A donor in a parabolic well and a perpendicular magnetic field

The confinement has ω_z = 0.25, and B = 3 lies along z. In effective atomic units and without spin, H = ½(p + A)² + 0.03125z² − 1/r, with A = (−1.5y, 1.5x, 0). Enclose E, the lowest level with L_z = m = −1 and odd parity under z → −z, in the 3D continuum.

Bounds, including intermediate ones, are rounded outwards (lower ones down, upper ones up), and each ε up to which W ≥ 0 is proved is rounded down. Gaps and percentages come from the printed numbers.

In this sector H = H₀ − 1/r with H₀ = ½p² + 1.125ρ² + 0.03125z² − 1.5, where ρ² = x² + y². Its transverse frequency is 1.5. Its spectrum in the sector starts at E₀ = 2·1.5 + 1.5·0.25 − 1.5 = 1.875.

Dropping the harmonic terms leaves the Coulomb level n = 3, so E ≥ −1/18 − 1.5. By the diamagnetic inequality in the half-space z > 0, 0.13(p + A)² − 1/r ≥ −0.125/0.26. The rest of H is at least 1.4325, so E ≥ 0.9517. The tangent 1.125ρ² ≥ 1.4981 − 0.49875/ρ² turns |m| = 1 into 0.05 and n into 2.05, so dropping the well in z, E ≥ −0.1209. Giving 0.085p² to the attraction puts its level n = 3 at −(1/18)/0.17. Then H₀ − 0.085p² starts at 3.375·√0.83 − 1.5 ≥ 1.5747. Together, E ≥ 1.2479. From above, the trial function r² e^(−λr) with nℓ = 3d has ⟨H⟩ = 0.5λ² − (1/3)λ − 1.5 + 9.1875/λ², and λ = 2.2 gives E ≤ 2.0850.

To prove E ≥ ε, show that H − ε has no negative eigenvalue. For a share t of the kinetic energy, write H − ε = [t(p² + λ²)/2 − 1/r] + W. The bracket is diagonal in the Sturmians, which are Coulomb functions with the common exponent λ and ⟨1/r⟩ = 1. Its entries are tλn − 1, with n = radial nodes + ℓ + 1, so only the first few are negative. If W ≥ 0, then W ≥ WP(PWP)⁻¹PW for any projector P (Aronszajn), and with P on a few Sturmians that leaves a finite matrix. For one function φ, with w = ⟨s, Wφ⟩ on each Sturmian s, the determinant changes sign, so that one negative eigenvalue is lifted, if ⟨φ, Wφ⟩ + Σw²/(tλn − 1) < 0. Sturmians left out of a table have w = 0.

Take t = 0.115, λ = 2.5 and ε = 1.315. Then H₀ − 0.0575p² starts at 3.375·√0.885 − 1.5 ≥ 1.6750. That is at least ε + tλ²/2 = 1.674375, so W ≥ 0. For the single Sturmian φ with nℓ = 3d,
  Wφ = [6.6375/r − 5.94 + 1.125ρ² + 0.03125z²]φ.
The table has each operator's element between s and φ at λ = 1. By scaling, w is their sum with the weights −5.94/2.5 = −2.376, 1.125/2.5³ = 0.072 and 0.03125/2.5³ = 0.002, plus 6.6375 for s = φ.
s (nℓ) | overlap | ρ² | z² | w | tλn − 1 | w²/(tλn − 1)
3d | 3 | 24 | 18 | 1.274 | −0.1375 | −11.80
4d | −√6/2 | −12√6 | −9√6 | 0.7495 | 0.15 | 3.745
5d | 0 | 24√21/7 | 18√21/7 | 1.155 | 0.4375 | 3.049
5g | 0 | −30√14/7 | 30√14/7 | −1.122 | 0.4375 | 2.877
6d | 0 | −6√14/7 | −9√14/14 | −0.2357 | 0.725 | 0.07663
6g | 0 | 6√35/7 | −6√35/7 | 0.3550 | 0.725 | 0.1738
The last column and ⟨φ, Wφ⟩ = 1.274 add up to −0.60 < 0. That lifts the bracket's only negative entry, so E ≥ 1.315.

Now P takes all Sturmians with n ≤ N. The upper bound is Rayleigh–Ritz's in the same shells, with its own λ, and both are checked in interval arithmetic.
N | functions | λ | t | lower | upper | gap/binding | seconds, given λ
3 | 1 | 2.4 | 0.12 | 1.320 | 2.09 | 1.6 | 0.02
4 | 2 | 3 | 0.088 | 1.322 | 1.91 | 1.2 | 0.02
5 | 4 | 2.6 | 0.1 | 1.360 | 1.58 | 0.46 | 0.02
7 | 9 | 3 | 0.0795 | 1.379 | 1.448 | 0.14 | 0.02
9 | 16 | 3 | 0.078 | 1.3892 | 1.410 | 0.043 | 0.02
12 | 30 | 3 | 0.07757 | 1.39236 | 1.3971 | 0.0098 | 0.04
16 | 56 | 4 | 0.04966 | 1.392812 | 1.39310 | 6.0e-4 | 0.06
22 | 110 | 3 | 0.07749 | 1.3928661 | 1.3928730 | 1.4e-5 | 0.2
30 | 210 | 3 | 0.07749 | 1.39286998 | 1.392870490 | 1.1e-6 | 0.5
42 | 420 | 4 | 0.049 | 1.392870485803 | 1.392870485838 | 7.3e-11 | 0.4
The binding energy obeys 0.482129514162 ≤ E₀ − E ≤ 0.482129514197, and relative gaps use its lower end. The earlier lower bounds fall short of the best upper one by 612% (free atom), 92% (diamagnetic inequality), 314% (tangent), 30% (shared kinetic energy) and 16% (one-function projection).

Keeping only the lowest angular momenta, at N = 22 and the same λ, with t searched afresh:
max ℓ | its weight in ψ at N = 42 (uncertified) | lower | upper
2 | 0.6820 | 1.339 | 1.85
4 | 0.2399 | 1.377 | 1.53
6 | 0.0609 | 1.3889 | 1.437
8 | 0.0136 | 1.3918 | 1.406
10 | 0.0029 | 1.39264 | 1.3965

At N = 22 and λ = 3, a small t leaves more Sturmians with tλn < 1, and a large t makes W ≥ 0 fail sooner:
t | 1/(tλ) | W ≥ 0 is proved up to ε = | lower
0.008 | 41.7 | 1.8254 | none found
0.02 | 16.7 | 1.7510 | 1.3917
0.04 | 8.33 | 1.6268 | 1.39266
0.07749 | 4.30 | 1.39289 | 1.3928661
0.15 | 2.22 | 0.9365 | 0.936

The best Ritz function's moments (uncertified), with the first trial's in brackets, are ⟨1/r⟩ ≈ 0.523 (0.733), ⟨ρ²⟩ ≈ 1.29 (1.65) and ⟨z²⟩ ≈ 3.95 (1.24).

Other levels, bounded the same way:
sector | level | lower | upper | level − E ≥ | ≤
m = 0, even in z | 1 | 0.35077 | 0.35080 | −1.04211 | −1.04207
m = 0, odd in z | 1 | 1.31403 | 1.31405 | −0.07885 | −0.07882
m = −1, even in z | 1 | 0.82594 | 0.82595 | −0.56694 | −0.56692

The sector's lowest level of H + gρ² is concave in g, and its slope is the mean ⟨ρ²⟩. So the chords between lower bounds at ±g and E ≤ 1.392870485838 enclose that mean.
g | lower at g | lower at −g | mean ≥ | ≤
0.3 | 1.758403844200 | 0.976275505702 | 1.21 | 1.39
0.03 | 1.431394671875 | 1.353846631609 | 1.284 | 1.301
0.003 | 1.396745067713 | 1.388990908267 | 1.2915 | 1.2932
The magnetic moment is −dE/dB = 0.5 − 0.75⟨ρ²⟩, so it lies between −0.4699 and −0.4686.